A sum of squares for spinless fermions on a ring of seven sites

The c are fermion operators, and n = c†c. There are N particles. Enclose the lowest eigenvalue E₀ of
  H = 3n₁n₂ + 3n₁n₇ + 3n₂n₃ + 3n₃n₄ + 3n₄n₅ + 3n₅n₆ + 3n₆n₇ − (2c†₁c₂ + 2c†₁c₇ + 2c†₂c₃ + 2c†₃c₄ + 2c†₄c₅ + 2c†₅c₆ + 2c†₆c₇ + h.c.); N = 2

Bounds are rounded outwards (lower ones down, upper ones up). Unless stated otherwise, percentages come from the rounded numbers as printed.

The aim is to write the energy as a constant plus squares A†A, whose means cannot be negative. H is unchanged by complex conjugation and the site permutations (1 2 3 4 5 6 7) and (1 2)(3 7)(4 6). Average the ground state over the group that these generate, and write ≃ between operators that then have equal means. Then H ≃ −28c†₁c₂ + 21n₁n₂. Take
  A₁ = 2c₁ − 4c₂ + 2c₃ − c₅
    A₁†A₁ = 4n₁ + 16n₂ + 4n₃ + n₅ − (8c†₁c₂ − 4c†₁c₃ + 2c†₁c₅ + 8c†₂c₃ − 4c†₂c₅ + 2c†₃c₅ + h.c.) ≃ 25n₁ − 32c†₁c₂ + 4c†₁c₃ + 4c†₁c₄
  A₂ = c†₁ + c†₂ + c†₃ + c†₄ + c†₅ + c†₆ + c†₇
    A₂†A₂ = 7 − n₁ − n₂ − n₃ − n₄ − n₅ − n₆ − n₇ − (c†₁c₂ + c†₁c₃ + c†₁c₄ + c†₁c₅ + c†₁c₆ + c†₁c₇ + c†₂c₃ + c†₂c₄ + c†₂c₅ + c†₂c₆ + c†₂c₇ + c†₃c₄ + c†₃c₅ + c†₃c₆ + c†₃c₇ + c†₄c₅ + c†₄c₆ + c†₄c₇ + c†₅c₆ + c†₅c₇ + c†₆c₇ + h.c.) ≃ 7 − 7n₁ − 14c†₁c₂ − 14c†₁c₃ − 14c†₁c₄
  (Σn − 2) ≃ −2 + 7n₁, whose mean is 0
Let W = 7A₁†A₁ + 2A₂†A₂ − 23(Σn − 2), and compare it with the energy term by term:
operator | coefficient in W | in 9H
c†₁c₂ | 7·(−32) + 2·(−14) = −252 | −252
n₁n₂ | 0 | 189
n₁ | 7·25 + 2·(−7) − 23·7 = 0 | 0
c†₁c₃ | 7·4 + 2·(−14) = 0 | 0
c†₁c₄ | 7·4 + 2·(−14) = 0 | 0
1 | 2·7 − 23·(−2) = 60 | 0
So 9H ≃ W − 60 + 189n₁n₂. As ⟨W⟩ ≥ 0 and products of n's have means in [0, 1] and the other terms in [−½, ½], E₀ ≥ −20/3 ≥ −6.6667.

For an upper bound, fill the orthogonal orbitals (−3, −1, 1, 3, 2, 0, −2) and (1, 1, 1, 1, 1, 1, 1). Then γᵢⱼ = ⟨c†ᵢcⱼ⟩ is the sum of vᵢvⱼ/|v|² over the orbitals v, so γ₁₁ = γ₄₄ = 13/28, γ₂₂ = γ₃₃ = 5/28, γ₅₅ = γ₇₇ = 2/7, γ₆₆ = γ₅₆ = γ₆₇ = 1/7, γ₁₂ = γ₃₄ = 1/4, γ₁₇ = γ₄₅ = 5/14, γ₂₃ = 3/28. By Wick's theorem, ⟨nᵢnⱼ⟩ = γᵢᵢγⱼⱼ − γᵢⱼ², so ⟨n₁n₂⟩ = ⟨n₂n₃⟩ = ⟨n₃n₄⟩ = ⟨n₅n₆⟩ = ⟨n₆n₇⟩ = 1/49, ⟨n₁n₇⟩ = ⟨n₄n₅⟩ = 1/196. This gives −8·(1/4) − 8·(5/14) − 4·(3/28) − 8·(1/7) = −45/7 from the hopping and 15·(1/49) + 6·(1/196) = 33/98 from the interaction. So ⟨H⟩ = −597/98 ≤ −6.0918.

Hence −6.6667 ≤ E₀ ≤ −6.0918, a gap of 8.9% of the energy that the trial state gains by hopping (6.429). Numerically (uncertified) E₀ ≈ −6.2708, so the lower bound has 69% of the slack. Of the unrounded lower bound's slack in the ground state, in shares rounded to add up, the squares in turn hold 57%, 5%, and the leftover terms 38%.